Conditions for an energy difference from 2-RDM bounds: 8 electrons in 6 orbitals of thymine with its C5–O6 bond stretched to 1.75 Å

Thymine (C₅H₆N₂O₂, SMILES Cc1c[nH]c(=O)[nH]c1=O, with its heavy atoms numbered from the left), with its C5–O6 bond stretched from 1.21 to 1.75 Å. Its heavy atoms lie in the xy plane. Bond lengths in Å: C5–N7 1.37. We keep 8 electrons in 6 localized RHF/6-31G orbitals, and freeze the other 58. Filled in the mean field: 1 = σ(C5–O6), 2 = s(O6), 3 = pz(O6), 4 = p(O6). Empty: 5 = πz*(C5–N7), 6 = σ*(C5–O6).

H = Σ h_pq E_pq + ½ Σ (pq|rs)(E_pq E_rs − δ_qr E_ps), where E_pq = a_p†a_q + b_p†b_q, and a and b annihilate up and down electrons. Our bounds are for this finite model, defined by these rounded integrals, with h_pq = h_qp, (pq|rs) = (qp|rs) = (rs|pq) and all others zero. All energies are in millihartree.
h11 = −3920, h22 = −5379, h33 = −4644, h44 = −4690, h55 = −2330, h66 = −4269, h12 = −316, h16 = 856, h24 = −1, h26 = 125, h35 = 449
(11|11) = 625, (11|22) = 457, (11|33) = 456, (11|44) = 456, (11|55) = 454, (11|66) = 561, (22|22) = 802, (22|33) = 727, (22|44) = 738, (22|55) = 273, (22|66) = 657, (33|33) = 727, (33|44) = 666, (33|55) = 288, (33|66) = 612, (44|44) = 749, (44|55) = 277, (44|66) = 618, (55|55) = 510, (55|66) = 373, (66|66) = 675
(12|12) = 37, (13|13) = 20, (14|14) = 18, (15|15) = 43, (16|16) = 164, (23|23) = 143, (24|24) = 146, (25|25) = 8, (26|26) = 109, (34|34) = 36, (35|35) = 30, (36|36) = 30, (45|45) = 2, (46|46) = 30, (56|56) = 21
(11|12) = 33, (11|16) = 53, (11|26) = −72, (11|35) = 1, (22|12) = 2, (22|16) = −187, (22|26) = 31, (22|35) = −103, (33|12) = 25, (33|16) = −154, (33|26) = −14, (33|35) = −98, (44|12) = 26, (44|16) = −161, (44|24) = 1, (44|26) = −14, (44|35) = −87, (55|12) = 3, (55|16) = 106, (55|26) = −42, (55|35) = 39, (66|12) = 29, (66|16) = −98, (66|26) = −44, (66|35) = −56
(12|16) = −16, (12|26) = −60, (12|35) = −2, (13|15) = 14, (13|23) = 20, (13|25) = −5, (13|36) = −18, (13|56) = 13, (14|24) = 20, (14|46) = −19, (15|23) = 7, (15|25) = −6, (15|36) = 7, (15|56) = 28, (16|26) = −9, (16|35) = 56, (23|25) = −32, (23|36) = −14, (23|56) = 6, (24|46) = −15, (25|36) = 2, (25|56) = −4, (26|35) = −8, (34|45) = −7, (36|56) = −4

Let Δ be the energy of the lowest doublet with 7 electrons less that of the lowest singlet with 8, which is an ionization energy within these orbitals. The difference of two lower bounds only estimates Δ. A rigorous window takes each lower bound against the other state's upper bound, so its width is the sum of the two gaps. Which conditions narrow it? The variational 2-RDM (two-electron reduced density matrix) lower bound, or bootstrap, is a semidefinite program. Its unknowns are the one- and two-body moments (expectation values), and it minimizes ⟨H⟩ under conditions that the true state meets. The moments that it finds, the minimizer, need not be those of any state. They can be taken real, and averaged over spin rotations and the changes of orbitals' signs that leave H unchanged. For an open shell, averaging over rotations makes the program smaller but the bound weaker. We start with the sum rules ⟨N⟩ = 8, ⟨E_pq N⟩ = 8⟨E_pq⟩ and ⟨S²⟩ = 0 for the singlet, or ⟨N⟩ = 7, ⟨E_pq N⟩ = 7⟨E_pq⟩ and ⟨S²⟩ = ¾ for the doublet, and with ⟨O†O⟩ ≥ 0 for every O that removes two electrons (the P condition), adds two (Q) or moves one (G). At each step we try further conditions, going on to larger ones, up to a limit, if none gains much. We shortlist them by their results, and from that list keep for both states the cheapest that narrows the window at least two thirds as much as the best. Where a cost differs between the states we give the larger.

For orbital 1, say, α1 = a1†a1, β1 = b1†b1, α1′ = 1 − α1, n1 = E11, m1 = 2 − n1, q1 = n1 − 1, S1 is its spin, and z1 and s1 project on zero and single occupation. Numbers are computed in floating point unless they are called proved. Proved bounds are rounded outwards. Unproved energies and gains can be off by 1 in their last digit, as we round them so that they add up. Working uses the printed numbers, an expectation value given without working uses the unrounded moments, and a 0 may be a small number rounded.

The upper bounds come from trial states. Their main configurations are given as the number of electrons in each orbital, with their weights rounded down.
With 8 electrons, the lowest singlet eigenvector is at −21220.769, with 222200 87.6%, 221210 4.7%, 121211 4.1%, 022202 1.5%, 122201 0.64%, 202202 0.22%.
With 7 electrons, the lowest doublet eigenvector is at −20863.817, with 222100 85.9%, 122101 10.0%, 022102 2.3%, 221110 0.49%, 112102 0.29%, 121111 0.24%.
They put Δ at 356.952.

Step 1. P, Q and G leave gaps of 6.142 and 6.156. So the difference of the two lower bounds has an error of −0.014, and the window on Δ has width 12.298.

We look at the singlet. We show a few of the moments, rounded, in units of 10⁻⁴. We mostly pick ones that differ a lot from the trial state's, or that a test below depends on.
moment | meaning | trial state | minimizer
z1 | σ(C5–O6) empty | 179 | 225
m1m3 | holes in σ(C5–O6) times holes in pz(O6) | 438 | 721
n5n6 | electrons in πz*(C5–N7) times electrons in σ*(C5–O6) | 456 | 794
S1·S6 | spin correlation of σ(C5–O6) and σ*(C5–O6) | −319 | −392
S3·S5 | spin correlation of pz(O6) and πz*(C5–N7) | −639 | −764
E61 | an electron from σ(C5–O6) to σ*(C5–O6) | −1454 | −1415
E61E53 | electrons from σ(C5–O6) to σ*(C5–O6) and from pz(O6) to πz*(C5–N7) | −3565 | −4069
Against the trial state, the minimizer changes the terms of H that move no electrons by +11.04. Among the others, it saves most on moving an electron from σ(C5–O6) to σ*(C5–O6) (−7.30), then two electrons from σ(C5–O6) and pz(O6) to πz*(C5–N7) and σ*(C5–O6) (−5.73), then a pair from σ(C5–O6) to σ*(C5–O6) (−4.11).
With K = n5 + n6 electrons excited, ⟨K(K − 1)⟩/⟨K⟩ would be 1 for double excitations alone. It is 0.75 in the trial state and 0.99 in the minimizer, whose excitations come in larger bunches.

To find the numbered tests, we scan thousands of simple inequalities at the minimizer, and pick a few that it breaks, favouring short ones with a large estimated gain.

(1) W = S1·S6 − S1·S5 vanishes unless σ(C5–O6) has an unpaired electron. If only orbital 6 has one too, W ≥ −¾, and if only 5 has, W ≥ −¼. If both have, W is 0 in the quartet and ±½√3 in the doublets. So, rounding down, W ≥ −⅞ s1.
⟨⅞ s1 + S1·S6 − S1·S5⟩ = ⅞(547) + (−392) − 133 ≈ −46, which is impossible. The trial state gives 29.2.

We look at the doublet.
moment | meaning | trial state | minimizer
q4 | excess electrons in p(O6) | 0 | 415
s4 | p(O6) singly occupied | 10000 | 9577
S4·S6 | spin correlation of p(O6) and σ*(C5–O6) | 178 | 383
E41E64 | electrons from σ(C5–O6) to p(O6) and from p(O6) to σ*(C5–O6) | 2712 | 3543
E61E53 | electrons from σ(C5–O6) to σ*(C5–O6) and from pz(O6) to πz*(C5–N7) | −1079 | −1627
Against the trial state, the minimizer changes the terms of H that move no electrons by +5.78. Among the others, it saves most on moving two electrons from σ(C5–O6) and pz(O6) to πz*(C5–N7) and σ*(C5–O6) (−5.92), then an electron from σ(C5–O6) to σ*(C5–O6) (−4.56).

(2) The spin of p(O6) can couple to σ*(C5–O6) only while that holds one electron, and S4·S6 is −¾ in a singlet and ¼ in a triplet. So S4·S6 ≤ ¼ s6.
⟨¼ s6 − S4·S6⟩ = ¼(995) − 383 ≈ −134, which is impossible. The trial state gives 81. Mixing in 134/215 ≈ 62% of the trial state would repair it, so alone it can close at most that much of the gap.

Erdahl's T1 condition is ⟨O†O + OO†⟩ ≥ 0 for any sum O of products of three annihilators. The three-body terms cancel.
(3) This tests the amplitude for moving an electron from σ(C5–O6) to σ*(C5–O6) with the T1 operators u = a1b4a6, v = a1b1a4 and w = a4a6b6, writing (u,v) for ⟨u†v + vu†⟩.
(u,u) = ⟨α1β4α6 + α1′β4′α6′⟩ = ⟨α1′ − α1′β4 − α1′α6 + β4α6⟩ = 828 − 329 − 828 + 341 = 12
(v,v) = ⟨α1β1α4 + α1′β1′α4′⟩ = ⟨α4 + α1′β1′ − α1′α4 − β1′α4⟩ = 5208 + 319 − 555 − 329 = 4643
(w,w) = ⟨α4α6β6 + α4′α6′β6′⟩ = ⟨1 − α4 − α6 − β6 + α4α6 + α4β6 + α6β6⟩ = 10000 − 5208 − 870 − 870 + 596 + 341 + 372 = 4361
(u,v) = ⟨a6†b4†b1a4⟩ = 609
(u,w) = ⟨−a4†b6†b4a1⟩ = −609
(v,w) = ⟨a6†b6†b1a1⟩ = −1515
For O = 10u − v + w, (O,O) = 100(12) + 4643 + 4361 − 20(609) + 20(−609) − 2(−1515) = −11126, which is impossible. The trial state gives 4400.

T2 is like T1, but for products of a creator followed by two annihilators. T2′ extends T2 by letting each of its two squares add its own single annihilators, on any of the same orbitals, to O. Braces limit O to some orbitals. Three sets in braces give the orbitals for each of O's three factors. Doublet or quartet limits O to that spin. We can ask that a few orbitals have a positive reduced density matrix, with only the electron numbers and spins that the other orbitals can complete. Its higher moments are new unknowns, shared with any other condition on those orbitals.
A condition's cost is its number of Lagrange multipliers: one for an equation or inequality, and r(r + 1)/2 for each spin block with r rows, which makes 2034 for P, Q and G. Its gain is the rise in the bound when we add it and solve again.
To search for good orbitals for a type of condition, we estimate the gains of many choices for one state, solve with up to three of the most promising, and list the best for that state. Other candidates may just take the orbitals of a numbered test. In all we solve with 17 conditions, and list 10.
condition | cost | singlet's gain | doublet's gain | error | width
(2) alone | 1 | 0.000 | 0.572 | +0.558 | 11.726
(3) with any coefficients | 6 | 0.000 | 1.058 | +1.044 | 11.240
(2) for every choice of orbitals | 30 | 0.015 | 0.572 | +0.543 | 11.711
density matrix of {1,5,6} | 104 | 2.327 | 0.414 | −1.927 | 9.557
T2′ on {1,6}†{5}{1,6} | 115 | 0.339 | 0.033 | −0.320 | 11.926
T2′ on {1,6}†{4}{1,6} | 115 | 0.000 | 2.085 | +2.071 | 10.213
(1) for every choice of orbitals | 120 | 0.204 | 0.993 | +0.775 | 11.101
doublet T1 on {1,6}{1,2,6}{3,4,5} | 300 | 1.290 | 2.693 | +1.389 | 8.315
density matrices of {1,3,6}, {1,4,6} and {3,4,6} | 312 | 1.424 | 3.395 | +1.957 | 7.479
T2 on {1,4,6} | 423 | 0.009 | 2.345 | +2.322 | 9.944
We keep doublet T1 on {1,6}{1,2,6}{3,4,5}, and the gaps become 4.852 and 3.463. The window is narrower, but the two errors cancel less well than before.

Step 2. The singlet has the larger gap.
moment | meaning | trial state | minimizer
n5 | electrons in πz*(C5–N7) | 989 | 1183
m1n6 | holes in σ(C5–O6) times electrons in σ*(C5–O6) | 1175 | 1442
m3n5 | holes in pz(O6) times electrons in πz*(C5–N7) | 1015 | 1253
S3·S5 | spin correlation of pz(O6) and πz*(C5–N7) | −639 | −769
E61 | an electron from σ(C5–O6) to σ*(C5–O6) | −1454 | −1496
⟨K(K − 1)⟩/⟨K⟩ is 0.96, against 0.75 in the trial state.

The negative eigenvalues of the whole T1 matrix, over spin orbitals, add up to −562 in those units, with most weight on products of the orbitals 166 (18%), 355 (14%), 335 (12%) and 116 (11%). Those of T2 add up to −3954, led by 6†35 (8%), 3†16 (7%), 1†35 (6%) and 5†16 (5%).

(4) This tests the amplitude for moving two electrons from pz(O6) and πz*(C5–N7) to σ(C5–O6) and σ*(C5–O6) with the T2 operators u = b3†a1a6, v = b3†a3a5 and w = b1†a1a5.
(u,u) = ⟨α1β3′α6 + α1′β3α6′⟩ = ⟨α1′ − α1′β3′ − α1′α6 + β3′α6⟩ = 484 − 214 − 478 + 208 = 0
(v,v) = ⟨α3β3′α5 + α3′β3α5′⟩ = ⟨α3′ − α3′β3′ − α3′α5 + β3′α5⟩ = 578 − 44 − 569 + 57 = 22
(w,w) = ⟨α1β1′α5 + α1′β1α5′⟩ = ⟨α1′ − α1′β1′ − α1′α5 + β1′α5⟩ = 484 − 221 − 148 + 208 = 323
(u,v) = ⟨a1†a6†a5a3⟩ = −7
(u,w) = ⟨−a6†b1†b3a5⟩ = 91
(v,w) = ⟨−a1†b3†b1a3⟩ = −84
For O = 3u − 2v − w, (O,O) = 9(0) + 4(22) + 323 − 12(−7) − 6(91) + 4(−84) = −387, which is impossible. The trial state gives 174.

(5) This tests the amplitude for moving two electrons from pz(O6) and πz*(C5–N7) to σ(C5–O6) and σ*(C5–O6) with the T1 operators u = a3a5b5, v = a1b5a6 and w = b1a5a6.
(u,u) = ⟨α3α5β5 + α3′α5′β5′⟩ = ⟨α3′ − α3′α5 − α3′β5 + α5β5⟩ = 578 − 569 − 57 + 50 = 2
(v,v) = ⟨α1β5α6 + α1′β5′α6′⟩ = ⟨α1′ − α1′β5 − α1′α6 + β5α6⟩ = 484 − 208 − 478 + 233 = 31
(w,w) = ⟨β1α5α6 + β1′α5′α6′⟩ = ⟨β1′ − β1′α5 − β1′α6 + α5α6⟩ = 484 − 208 − 243 + 150 = 183
(u,v) = ⟨−a1†a6†a5a3⟩ = 7
(u,w) = ⟨−a6†b1†b5a3⟩ = 85
(v,w) = ⟨−a1†b5†b1a5⟩ = 59
For O = 2u + v − w, (O,O) = 4(2) + 31 + 183 + 4(7) − 4(85) − 2(59) = −208, which is impossible. The trial state gives 63.

We solve with 15 conditions, and list 8.
condition | cost | singlet's gain | doublet's gain | error | width
(4) with any coefficients | 6 | 0.549 | 0.000 | +0.840 | 7.766
T1 on {5}{1,3}{5,6} | 24 | 0.431 | 0.000 | +0.958 | 7.884
T2 on {1,3}†{1,3}{5,6} | 172 | 0.682 | 0.058 | +0.765 | 7.575
T1 on {1,3,5,6} | 220 | 1.068 | 0.171 | +0.492 | 7.076
density matrices of {1,3,5}, {1,5,6} and {3,5,6} | 312 | 1.823 | 0.147 | −0.287 | 6.345
T2′ on {1,3,6}†{1}{3,5,6} | 396 | 0.820 | 0.146 | +0.715 | 7.349
T2 on {3,5,6} | 423 | 0.703 | 0.005 | +0.691 | 7.607
T2 on {1,4,6} | 423 | 0.021 | 0.419 | +1.787 | 7.875
We keep the density matrices of {1,3,5}, {1,5,6} and {3,5,6}, and the gaps become 3.029 and 3.316.

Step 3. The doublet has the larger gap.
moment | meaning | trial state | minimizer
q4 | excess electrons in p(O6) | 0 | 301
s4 | p(O6) singly occupied | 10000 | 9698
m3q4 | holes in pz(O6) times excess electrons in p(O6) | 0 | 349
q4n6 | excess electrons in p(O6) times electrons in σ*(C5–O6) | 0 | 170
E61E53 | electrons from σ(C5–O6) to σ*(C5–O6) and from pz(O6) to πz*(C5–N7) | −1079 | −1575

(6) X = α1′ + α2′ + β4 − α6 takes integer values, so X(X − 1) ≥ 0.
⟨½X(X − 1)⟩ = ⟨α6 + α1′α2′ + α1′β4 − α1′α6 + α2′β4 − α2′α6 − β4α6⟩ = 848 + 1 + 308 − 783 + 28 − 40 − 389 = −27, which is impossible. The trial state gives 6. So alone it can close at most 27/33 ≈ 82% of the gap.

(7) X = m3 − q4, or 3 less the electrons in pz(O6) and p(O6), takes integer values, so X² ≥ X.
⟨X⟩ = ⟨m3 − q4⟩ = 462 − 301 = 161
⟨X²⟩ = ⟨1 + m3 + 2 z3 − s4 − 2 m3q4⟩ = 10000 + 462 + 2(33) − 9698 − 2(349) = 132
⟨½X(X − 1)⟩ = ½(132) − ½(161) = −14.5, which is impossible. The trial state gives 7.1.

We solve with 13 conditions, and list 8.
condition | cost | singlet's gain | doublet's gain | error | width
(6) alone | 1 | 0.000 | 0.320 | +0.033 | 6.025
(7) for every choice of orbitals | 15 | 0.000 | 0.064 | −0.223 | 6.281
density matrix of {3,4} | 15 | 0.000 | 0.064 | −0.223 | 6.281
T1 on {3,4,5,6} | 220 | 0.000 | 0.265 | −0.022 | 6.080
density matrices of {1,2,6}, {1,3,6} and {1,4,6} | 312 | 0.171 | 1.175 | +0.717 | 4.999
T2′ on {3,5}†{1,6}{3,5} | 336 | 0.212 | 0.008 | −0.491 | 6.125
T2′ on {1,4,6}†{1,4}{4,6} | 423 | 0.006 | 0.504 | +0.211 | 5.835
T2 on {1,4,6} | 423 | 0.006 | 0.523 | +0.230 | 5.816
We keep the density matrices of {1,2,6}, {1,3,6} and {1,4,6}, and the gaps become 2.858 and 2.141. The window is narrower, but the two errors cancel less well than before.

Step 4. The singlet has the larger gap.
moment | meaning | trial state | minimizer
m3 | holes in pz(O6) | 987 | 1095
n5 | electrons in πz*(C5–N7) | 989 | 1107
S3·S5 | spin correlation of pz(O6) and πz*(C5–N7) | −639 | −720
E61 | an electron from σ(C5–O6) to σ*(C5–O6) | −1454 | −1508
E61E53 | electrons from σ(C5–O6) to σ*(C5–O6) and from pz(O6) to πz*(C5–N7) | −3565 | −3946

We solve with 17 conditions, and list 8.
condition | cost | singlet's gain | doublet's gain | error | width
density matrix of {1,2,3} | 104 | 0.000 | 0.097 | +0.814 | 4.902
T1 on {1,3,5,6} | 220 | 0.218 | 0.010 | +0.509 | 4.771
T2′ on {1,2,3,6}†{1}{5,6} | 387 | 0.006 | 0.000 | +0.711 | 4.993
density matrices of {1,2,3}, {1,2,4}, {1,2,5} and {1,3,4} | 416 | 0.000 | 0.144 | +0.861 | 4.855
T2 on {1,2,3} | 423 | 0.000 | 0.011 | +0.728 | 4.988
quartet T2 on {1,2,3,5}†{3,5,6}{1,2,5,6} | 666 | 0.544 | 0.000 | +0.173 | 4.455
density matrix of {1,3,5,6} | 846 | 1.613 | 1.109 | +0.213 | 2.277
T1 on {1,2,3,5,6} | 875 | 0.367 | 0.355 | +0.705 | 4.277
We keep the density matrix of {1,3,5,6}, and the gaps become 1.245 and 1.032.

Step 5. The singlet has the larger gap.
moment | meaning | trial state | minimizer
n5 | electrons in πz*(C5–N7) | 989 | 1035
n6 | electrons in σ*(C5–O6) | 956 | 1004
S3·S5 | spin correlation of pz(O6) and πz*(C5–N7) | −639 | −670
E21 | an electron from σ(C5–O6) to s(O6) | 194 | 227
E61 | an electron from σ(C5–O6) to σ*(C5–O6) | −1454 | −1470

We solve with 11 conditions, and list 5.
condition | cost | singlet's gain | doublet's gain | error | width
density matrices of {1,2,3}, {1,2,4} and {3,4,5} | 312 | 0.003 | 0.226 | +0.436 | 2.048
T2 on {1,2,3} | 423 | 0.000 | 0.006 | +0.219 | 2.271
T2′ on {1,2}†{3,5}{1,2,6} | 673 | 0.175 | 0.029 | +0.067 | 2.073
density matrix of {1,2,3,6} | 846 | 0.617 | 0.281 | −0.123 | 1.379
T1 on {1,2,3,5,6} | 875 | 0.061 | 0.197 | +0.349 | 2.019
We keep the density matrix of {1,2,3,6}, and the gaps become 0.628 and 0.751.

For comparison, P, Q and G would leave 3.163 and 2.286 with all of T1 at a cost of 2695, or 0.728 and 0.297 with all of T2′ at a cost of 30201.

For the member of the multiplet with Sz = S, which S₊ annihilates, instead of the average over rotations, P, Q and G alone would cost 5772 and leave an energy gap of 1.527 for the doublet.

For the conditions that we kept, the Lagrange multipliers write H as a constant plus terms with nonnegative expectation values (a sum-of-squares certificate, too long to print). Rounding them and the trial states, checking in exact arithmetic and rounding the result outwards proves −21221.398 ≤ E(singlet) ≤ −21220.769 and −20864.568 ≤ E(doublet) ≤ −20863.816.
So 356.201 ≤ Δ ≤ 357.582.